Saturation field of competing exchange on the triangle-decorated kagome lattice, J = (1, −1)

Spins 1/2 sit on the infinite kagome lattice with an extra site joined to both ends of every bond. Its 2D cell has nine sites (A1 to A3, B1 to B6), and A2(0,1) is A2 shifted by (0,1) cells. Each cell's 18 bonds form two symmetry classes:
class 1, J₁ = 1: A1–A2, A1–A2(0,1), A1–A3, A1–A3(−1,1), A2–A3, A2–A3(−1,0) (original bonds, making a connected net)
class 2, J₂ = −1: A1–B1, A1–B3, A1–B4(−1,1), A1–B5, A2–B1(0,−1), A2–B2, A2–B3, A2–B6(−1,0), A3–B2, A3–B4, A3–B5, A3–B6 (making a connected net)
H = Σ J Sᵢ·Sⱼ − h Σ Sᶻᵢ counts each bond once, with ħ = 1. Bound h*, the least h at which the fully polarized state is a ground state.

Bounds are rounded outwards (lower ones down, upper ones up). Gaps come from the printed bounds.

Let p₁, p₂ average the singlet projector Π = 1/4 − S·S by class, and n average ν = 1/2 − Sᶻ. A cell's energy exceeds the polarized state's by −6p₁ + 12p₂ + 9hn. Since 0 ≤ Πᵢⱼ ≤ νᵢ + νⱼ, and the antiferromagnetic couplings sum to 4 at A1 and 0 at B1, h* ≤ 4.

Give a magnon, or one flipped spin, the amplitudes u = −9, 0, 9, −2, 2, −2, 0, 0, 2 on A1, A2, A3, B1, B2, B3, B4, B5, B6 in every cell. A bond's Π is then (Δu)²/2, and by class Σ(Δu)² is 4 × 9² + 2 × 18² = 972 and 4 × 2² + 4 × 7² + 4 × 9² = 536. So h* ≥ (972 − 536)/(2 × 178) = 109/89 > 1.224.

A search for compact bound states of two, three or four magnons found none that beats one magnon.

Spread the coefficients of −6p₁ + 12p₂ + 9hn over a cluster to make an operator W, perhaps with added terms whose weights cancel over equivalent places. If W ≥ 0, then summing its symmetry copies shows that no state lies below the polarized one, so h* ≤ h. Here is one of 12 clusters tried with tuned weights, the best trade-off of bound and simplicity in its size range:
I, a class-1 triangle with two of its 15 neighbours: A1, A2, A3, B2, B3
The table has the best h at which a search by Newton's method certified each, to 0.001, with the number of free weights in brackets.
cluster | sites | equal weights | tuned weights | added pair terms | added three-site terms | gap relative to 1.224 | seconds
I | 5 | 1.771 | 1.225 (3) | 1.225 (7) | 1.225 (13) | 0.082% | 0.4

At h = 1.23, number the sites of I from 1 to 5 and share out these weights evenly:
Π, class 1, total −6: −4.45 over 1–2, 2–3; −1.55 over 1–3
Π, class 2, total 12: 6 over 1–5, 3–4; 6 over 2–4, 2–5
ν, A sites, total 3.69: 3.01 over 1, 3; 0.68 over 2
ν, B sites, total 7.38: 7.38 over 4, 5
With 1 to 5 flipped spins, W's lowest levels are 0.0053, 2.0, 4.6, 7.6, 11. Interval Cholesky factorization proves W ≥ 0.0053 outside the polarized state, where it vanishes, so h* ≤ 1.23. The table's 1.225 comes from a separate certificate at that h, with the weights tuned to seven decimals.

The best upper bound is the table's entry for I with tuned weights, whose certificate isn't printed. So 1.224 ≤ h* ≤ 1.225. The two sides are only 0.001 apart.